H⁻ in a trap, lowest ³S state: bounding the mean square distance between the electrons from both sides by a moment bootstrap

Electrons 1 and 2 move around a fixed nucleus of charge 1. Their distances from it are a and b, and from each other u, and ∇ acts on the coordinates of both. A harmonic trap of frequency 0.5 pulls both towards the nucleus. E is the lowest level with orbital angular momentum 0 whose spatial wave function is antisymmetric in 1 and 2. In atomic units
  H = −∇²/2 + V, with V = −1/a − 1/b + 1/u + a²/8 + b²/8.
Take it as known from a trial state that E ≤ 1.1975. The trial state's other means are not bounds, however. The task is to bound the mean square distance between the electrons in the exact state, without a basis set.

Use Hylleraas's coordinates s = a + b, t = a − b and u. Let p = ab, and let c = (a² + b² − u²)/(2ab) be the cosine of the angle at the nucleus. So V = 1/u − s/p + s²/16 + t²/16, and the configurations are |t| ≤ u ≤ s. The lowest state is unique and has no nodes beyond those that its symmetry forces, so it is χ times a function of s, t and u that is even in t, where χ = st. As ∇²χ = 0, ∇²(χf) = χΔf, where Δf = ∇²f + 2∇χ·∇f/χ. Then
  |∇s|² = 2, |∇t|² = 2, |∇u|² = 2, ∇s·∇t = 0, ∇s·∇u = s(1 − c)/u, ∇t·∇u = t(1 + c)/u, Δs = 4/s + 2s/p, Δt = 4/t − 2t/p, Δu = 8/u.
The quantity to bound is the mean of O = u². In the trial state, which comes from a large variational calculation, this mean is about 8.2 (computed).

Let ψ be the lowest state, ⟨X⟩ the mean of X with weight |ψ|², and g = ∇ ln(ψ/χ). For any function f, ⟨f(H − E)⟩ = 0, which after integrating by parts reads
  ⟨f|g|²/2 + f(V − E) − Δf/4⟩ = 0.
For any vector field Y, integrating by parts gives
  ⟨Y·g + div Y/2⟩ = 0,
where div includes the weight |χ|², so that div(h∇v) = ∇h·∇v + hΔv. Here Y and ∇f must stay bounded near the charges, have no jumps, and grow at most like a power, so that no boundary term is left. The bootstrap keeps a few of these identities, forgets that they come from a wave function, and allows any probability distribution of the configuration and of g that satisfies them. The bound is the most extreme mean of any allowed distribution. An identity that this distribution already satisfies can't improve it alone. One that it violates may not either, if other distributions tie with it. To prove a bound, add the identities with multipliers, so that f and Y become sums, and κ multiplies the virial theorem, ⟨|g|²/2 − V′/2⟩ = 0, where V′ is the derivative of V with respect to a dilation, which multiplies each term by its degree in length. Completing the square in g gives
  ⟨f(V − E) − κV′/2 − Δf/4 + div Y/2 − |Y|²/(2(f + κ))⟩ ≤ 0, provided that f ≥ 0 and f + κ ≥ 0.
As f ≥ 0, this stays true with E raised to 1.1975. Call the function in these brackets U. Then if O + U ≥ C everywhere, ⟨O⟩ ≥ C, and if O − U ≤ C everywhere, ⟨O⟩ ≤ C. “Proved” means that this was verified rigorously for all configurations by Bernstein subdivision. Proved bounds are rounded outwards. Limits are for ε → 0⁺, and a vanishing probability can still add to a mean that is large there. The distributions are rounded, so they meet even the kept identities only to within about 3% of their terms.

Each round scans a list of 25 simple identities for single additions, taking each f with its matching Y. It also looks for groups, by adding all the identities up to some degree and, if they gain, dropping the least useful in turn. It sets aside additions that gain too little, are numerically doubtful, or would bring more than 8 new identities or 18 in all. Of the rest it keeps the one with the largest estimate of ln(old gap/new gap)/(n + 1), even if another has a better bound. Here n is the number of identities added, and the gap is to the trial state's mean of O. Any other additions shown are picked afterwards, and only if their bounds are worse and don't nearly tie. The tests on the distributions also come afterwards, and play no part in the choice.

First the lower bound. Start with (1) and (2):
  (1) f = 1: ⟨|g|²⟩/2 + ⟨1/u⟩ − ⟨s/p⟩ + ⟨s²⟩/16 + ⟨t²⟩/16 − E = 0.
  (2) Y = ∇s: ⟨∇s·g⟩ + 2⟨1/s⟩ + ⟨s/p⟩ = 0.
With f = 2 and Y = 2∇s, ⟨O⟩ ≥ 0.9 is proved.

Round 1. Some of the candidate identities:
  (3) Y = u∇u: ⟨u∇u·g⟩ + 5 = 0.
  (4) The virial theorem, from ⟨[H, G]⟩ = 0 for the generator G of dilations: ⟨|g|²⟩/2 + ⟨1/u⟩/2 − ⟨s/p⟩/2 − ⟨s²⟩/16 − ⟨t²⟩/16 = 0.
  (5) Y = u∇s: ⟨u∇s·g⟩ + ⟨s(1 − c)/u⟩/2 + 2⟨u/s⟩ + ⟨su/p⟩ = 0.
  (6) Y = t∇t: ⟨t∇t·g⟩ + 3 − ⟨t²/p⟩ = 0.
Adding identities to those kept so far would give (computed):
  (3): ⟨O⟩ ≥ 2.9
  (4): ⟨O⟩ ≥ 1.2
  (3), (4), (5) and (6): ⟨O⟩ ≥ 6.1
  (6): no gain (meaning under about 1% of what is left to gain)
Keep (3), (4), (5) and (6). Leaving one of them out would give, for example (computed):
  (3), (4) and (5) alone: ⟨O⟩ ≥ 4.7
  (3), (5) and (6) alone: ⟨O⟩ ≥ 4.9
With f = 4.75, Y = (6 + 0.9u)∇s + 0.9t∇t + 0.9u∇u and κ = 2.5, ⟨O⟩ ≥ 6 is proved.
The allowed distribution with the smallest ⟨O⟩ is about this one (computed), which no wave function has:
  probability 0.62 at s = 3.89, t = 0.06, u = 2.46 (78° apart as seen from the nucleus), with g = −1.13∇s − 0.0074∇t − 0.31∇u
  probability 0.27 at s = 4.1, t = 2, u = 2 (in line on the same side of the nucleus), with g = −1.08∇s − 0.25∇t − 0.25∇u
  probability 0.11 at s = 3.4, t = 0.8, u = 3.4 (in line on opposite sides of the nucleus), with g = −1.25∇s − 0.099∇t − 0.422∇u
  probability 0.32ε at s = 2.4 + ε, t = 2.4, u = 2.4 (electron 2 at the nucleus, in line on the same side of the nucleus), with g = −1.13∇s − 0.3∇t − 0.3∇u
  probability 0.18ε at s = 1.5 + ε, t = 1.5, u = 1.5 (electron 2 at the nucleus, in line on the same side of the nucleus), with g = −1.01∇s − 0.19∇t − 0.19∇u

Round 2. Some of the candidate identities, tested on this distribution with E = 1.1975:
  (7) f = u²: ⟨u²|g|²⟩/2 − 5 + ⟨u⟩ − ⟨su²/p⟩ + ⟨s²u²⟩/16 + ⟨t²u²⟩/16 − E⟨u²⟩ = 0.
    Here the left side is 11.9 − 5.0 + 2.4 − 11.3 + 5.6 + 0.3 − 7.3 ≈ −3.4.
  (8) Y = u²∇s: ⟨u²∇s·g⟩ + ⟨s(1 − c)⟩ + 2⟨u²/s⟩ + ⟨su²/p⟩ = 0.
    Here the left side is −16.5 + 2.7 + 3.2 + 11.3 ≈ 0.7.
  (9) Y = ∇u: ⟨∇u·g⟩ + 4⟨1/u⟩ = 0.
    Here the left side is −1.91 + 1.68 ≈ −0.23.
  (10) f = s: ⟨s|g|²⟩/2 − ⟨1/s⟩ + ⟨s/u⟩ − ⟨s/p⟩/2 − ⟨s²/p⟩ + ⟨s³⟩/16 + ⟨st²⟩/16 − E⟨s⟩ = 0.
    Here the left side is 7.00 − 0.26 + 1.64 − 1.06 − 6.44 + 3.71 + 0.29 − 4.66 ≈ 0.22.
  (11) Y = s∇s: ⟨s∇s·g⟩ + 3 + ⟨s²/p⟩ = 0.
    Here the left side is −10.0 + 3.0 + 6.4 ≈ −0.6.
  (12) Y = s∇u: ⟨s∇u·g⟩ + ⟨s(9 − c)/u⟩/2 = 0.
    Here the left side is −7.30 + 7.08 ≈ −0.22.
  (13) f = t²: ⟨t²|g|²⟩/2 − 3 + ⟨t²/u⟩ + ⟨t²/p⟩ − ⟨st²/p⟩ + ⟨s²t²⟩/16 + ⟨t⁴⟩/16 − E⟨t²⟩ = 0.
    Here the left side is 1.73 − 3.00 + 0.56 + 2.44 − 5.97 + 1.19 + 0.27 − 1.38 ≈ −4.16.
  (14) Y = t²∇s: ⟨t²∇s·g⟩ + 2⟨t²/s⟩ + ⟨st²/p⟩ = 0.
    Here the left side is −2.57 + 0.57 + 5.97 ≈ 3.97.
  (15) Y = st∇t: ⟨st∇t·g⟩ + 3⟨s⟩ − ⟨st²/p⟩ = 0.
    Here the left side is −2.3 + 11.7 − 6.0 ≈ 3.4.
  (16) Y = s²∇s: ⟨s²∇s·g⟩ + 4⟨s⟩ + ⟨s³/p⟩ = 0.
    Here the left side is −38.9 + 15.6 + 21.5 ≈ −1.8.
Adding identities to those kept so far would give (computed):
  (7) and (8): no gain
  (9): ⟨O⟩ ≥ 6.15
  (9), (10), (11), (12), (13), (14), (15) and (16): ⟨O⟩ ≥ 7.48
Keep (9), (10), (11), (12), (13), (14), (15) and (16). Leaving one of them out would give, for example (computed):
  (9), (10), (11), (12), (13), (14) and (15) alone: ⟨O⟩ ≥ 6.53
  (9), (10), (11), (12), (13), (14) and (16) alone: ⟨O⟩ ≥ 6.56
With f = 0.63 + 4.6s + 0.03t², Y = (5.9 + 1.9s + 0.88u + s² + 0.24t²)∇s + (1.2st − 1.7t)∇t + (−0.8 − 0.3s + 1.19u)∇u and κ = 5.4, ⟨O⟩ ≥ 7.45 is proved.
The allowed distribution with the smallest ⟨O⟩ is about this one (computed), which no wave function has:
  probability 0.397 at s = 3.19, t = 1.95, u = 3.19 (in line on opposite sides of the nucleus), with g = −1.24∇s − 0.2∇t − 0.098∇u
  probability 0.26 at s = 2.4, t = 1.66, u = 1.66 (in line on the same side of the nucleus), with g = −1.07∇s − 0.11∇t − 0.027∇u
  probability 0.19 at s = 3.94, t = 0.5, u = 2.88 (93° apart as seen from the nucleus), with g = −1.3∇s − 0.063∇t − 0.06∇u
  probability 0.14 at s = 5.15, t = 2.75, u = 2.75 (in line on the same side of the nucleus), with g = −1.55∇s − 0.41∇t − 0.031∇u
  probability 0.013 at s = 4.4, t = 1.4, u = 3 (79° apart as seen from the nucleus), with g = −1.4∇s − 0.19∇t − 0.055∇u
  probability 0.012ε² at s = ε + ε², t = 0, u = ε² (both at the nucleus, in the same direction from the nucleus), with g = −0.978∇s + 0.13∇u
  probability 0.0029ε at s = 10 + ε, t = 10, u = 10 (electron 2 at the nucleus, in line on the same side of the nucleus), with g = −2.87∇s − 1.87∇t − 0.15∇u

Round 3. Some of the candidate identities, tested on this distribution with E = 1.1975:
  (17) Y = u²∇u: ⟨u²∇u·g⟩ + 6⟨u⟩ = 0.
    Here the left side is −15.3 + 16.0 ≈ 0.7.
  (18) f = u: ⟨u|g|²⟩/2 − 2⟨1/u⟩ + 1 − ⟨su/p⟩ + ⟨s²u⟩/16 + ⟨t²u⟩/16 − E⟨u⟩ = 0.
    Here the left side is 4.89 − 0.83 + 1.00 − 4.99 + 2.18 + 0.57 − 3.20 ≈ −0.38.
  (8) as above.
    Here the left side is −20.2 + 3.4 + 4.4 + 13.9 ≈ 1.5.
  (19) Y = su∇s: ⟨su∇s·g⟩ + ⟨s²(1 − c)/u⟩/2 + 3⟨u⟩ + ⟨s²u/p⟩ = 0.
    Here the left side is −25.5 + 1.8 + 8.0 + 16.5 ≈ 0.8.
  (20) f = s²: ⟨s²|g|²⟩/2 − 3 + ⟨s²/u⟩ − ⟨s²/p⟩ − ⟨s³/p⟩ + ⟨s⁴⟩/16 + ⟨s²t²⟩/16 − E⟨s²⟩ = 0.
    Here the left side is 24.6 − 3.0 + 4.6 − 6.2 − 20.8 + 12.4 + 3.0 − 14.9 ≈ −0.3.
Adding identities to those kept so far would give (computed):
  (17): ⟨O⟩ ≥ 7.51
  (8), (17), (18) and (19): ⟨O⟩ ≥ 7.82
  (20): ⟨O⟩ ≥ 7.49
Keep (8), (17), (18) and (19). Leaving one of them out would give, for example (computed):
  (8), (18) and (19) alone: ⟨O⟩ ≥ 7.65
  (8), (17) and (18) alone: ⟨O⟩ ≥ 7.69
With f = 3.78 + 5.41s − 1.6u + 0.2t², Y = (9.14 + 3.2s − 1.44u + 1.2s² − 0.5su + 0.39t² + 0.5u²)∇s + (1.39st − 1.86t)∇t + (−2.4 − 0.95s + 2.89u − 0.27u²)∇u and κ = 5.3, ⟨O⟩ ≥ 7.8 is proved.

Now the upper bound. Start with (1) and (2).
With f = 20 and Y = 20∇s, ⟨O⟩ ≤ 25.8 is proved.
The allowed distribution with the largest ⟨O⟩ is about this one (computed), which no wave function has:
  probability 1 at s = 5.1, t = 0, u = 5.1 (in line on opposite sides of the nucleus), with g = −∇s
  probability 0.41ε at s = 2 + ε, t = 2, u = 2 (electron 2 at the nucleus, in line on the same side of the nucleus), with g = −∇s

Round 1. Some of the candidate identities, tested on this distribution with E = 1.1975:
  (3) as above.
    Here the left side is −10.2 + 5.0 ≈ −5.2.
  (4) as above.
    Here the left side is 1.00 + 0.10 − 0.80 − 1.63 + 0 ≈ −1.33.
  (11) as above.
    Here the left side is −10.2 + 3.0 + 5.6 ≈ −1.6.
  (6) as above.
    Here the left side is 0 + 3.00 − 1.64 ≈ 1.36.
  (10) as above.
    Here the left side is 5.10 − 0.20 + 1.00 − 0.80 − 5.64 + 8.29 + 0 − 6.11 ≈ 1.64.
Adding identities to those kept so far would give (computed):
  (3): ⟨O⟩ ≤ 21.4
  (4): ⟨O⟩ ≤ 19.3
  (11): no gain
  (3) and (4): ⟨O⟩ ≤ 15.2
  (6): no gain
  (10) and (11): no gain
Keep (3) and (4). With f = 11.4, Y = 8∇s − 0.8u∇u and κ = −7, ⟨O⟩ ≤ 15.4 is proved.

Round 2. Adding identities to those kept so far would give (computed):
  (5) and (18): ⟨O⟩ ≤ 14.0
  (6): no gain
  (12): no gain
  (6) and (11): ⟨O⟩ ≤ 12.8
  (11): ⟨O⟩ ≤ 14.4
Keep (6) and (11). With f = 13, Y = (11 + s)∇s + t∇t − 1.4u∇u and κ = −5, ⟨O⟩ ≤ 13.1 is proved.
The allowed distribution with the largest ⟨O⟩ is about this one (computed), which no wave function has:
  probability 0.54 at s = 4.3, t = 0, u = 4.3 (in line on opposite sides of the nucleus), with g = −1.91∇s + 0.753∇u
  probability 0.46 at s = 3.13, t = 2.5, u = 2.5 (in line on the same side of the nucleus), with g = −1.77∇s − 0.31∇t + 0.44∇u
  probability 0.07ε² at s = ε + ε², t = ε, u = ε (both at the nucleus, in line on the same side of the nucleus), with g = −1.38∇s

Round 3. Some of the candidate identities, tested on this distribution with E = 1.1975:
  (9) as above.
    Here the left side is −1.13 + 1.24 ≈ 0.11.
  (21) Y = tu∇t: ⟨tu∇t·g⟩ + ⟨t²(1 + c)/u⟩/2 + 3⟨u⟩ − ⟨t²u/p⟩ = 0.
    Here the left side is 0.7 + 1.2 + 10.4 − 8.1 ≈ 4.2.
  (14) as above.
    Here the left side is −10.2 + 1.8 + 10.1 ≈ 1.7.
  (20) as above.
    Here the left side is 27.6 − 3.0 + 4.1 − 7.2 − 25.2 + 14.3 + 1.8 − 17.4 ≈ −5.0.
  (16) as above.
    Here the left side is −39.1 + 15.0 + 25.2 ≈ 1.1.
  (10) as above.
    Here the left side is 7.64 − 0.27 + 1.12 − 1.13 − 7.24 + 3.56 + 0.56 − 4.50 ≈ −0.26.
  (12) as above.
    Here the left side is −5.00 + 5.00 ≈ 0.00.
Adding identities to those kept so far would give (computed):
  (9): ⟨O⟩ ≤ 12.8
  (14), (16), (20) and (21): ⟨O⟩ ≤ 9.5
  (10): no gain
  (12): no gain
  (16) and (20): ⟨O⟩ ≤ 12.7
Keep (14), (16), (20) and (21). Leaving one of them out would give, for example (computed):
  (14), (20) and (21) alone: ⟨O⟩ ≤ 11.9
  (16), (20) and (21) alone: ⟨O⟩ ≤ 11.9
With f = 9.1 + 0.64s², Y = (11.7 − 3.3s + 1.7s² + 0.6t²)∇s + (0.9tu − 0.8t)∇t − 1.44u∇u and κ = −1.4, ⟨O⟩ ≤ 9.6 is proved.
The allowed distribution with the largest ⟨O⟩ is about this one (computed), which no wave function has:
  probability 0.292 at s = 2.83, t = 0, u = 2.05 (93° apart as seen from the nucleus), with g = −1.25∇s + 0.23∇u
  probability 0.23 at s = 3.95, t = 0, u = 2.86 (93° apart as seen from the nucleus), with g = −1.42∇s + 0.23∇u
  probability 0.22 at s = 2.57, t = 2.1, u = 2.1 (in line on the same side of the nucleus), with g = −1.43∇s − 0.19∇t + 0.25∇u
  probability 0.22 at s = 4.79, t = 2.84, u = 4.79 (in line on opposite sides of the nucleus), with g = −1.78∇s − 0.45∇t + 0.31∇u
  probability 0.038 at s = 4.09, t = 3.05, u = 3.05 (in line on the same side of the nucleus), with g = −1.75∇s − 0.32∇t + 0.24∇u

Round 4. Some of the candidate identities, tested on this distribution with E = 1.1975:
  (13) as above.
    Here the left side is 7.27 − 3.00 + 0.95 + 2.44 − 7.61 + 3.31 + 1.37 − 3.71 ≈ 1.02.
  (5) as above.
    Here the left side is −7.77 + 0.60 + 1.61 + 5.29 ≈ −0.27.
  (18) as above.
    Here the left side is 5.56 − 0.77 + 1.00 − 5.29 + 2.76 + 0.73 − 3.46 ≈ 0.53.
  (9) as above.
    Here the left side is −1.39 + 1.54 ≈ 0.15.
  (12) as above.
    Here the left side is −5.62 + 5.64 ≈ 0.02.
Adding identities to those kept so far would give (computed):
  (13): ⟨O⟩ ≤ 9.33
  (9): ⟨O⟩ ≤ 9.51
  (5) and (18): ⟨O⟩ ≤ 9.06
  (12): no gain
Keep (5) and (18). Leaving one of them out would give, for example (computed):
  (5) alone: ⟨O⟩ ≤ 9.38
  (18) alone: ⟨O⟩ ≤ 9.22
With f = 7.5 + 2u + 0.4s², Y = (9.7 − 3s + 2u + 1.4s² + 0.57t²)∇s + (1.02tu − 0.88t)∇t − 1.22u∇u and κ = −1.4, ⟨O⟩ ≤ 9.09 is proved.

Together, 7.8 ≤ ⟨O⟩ ≤ 9.09.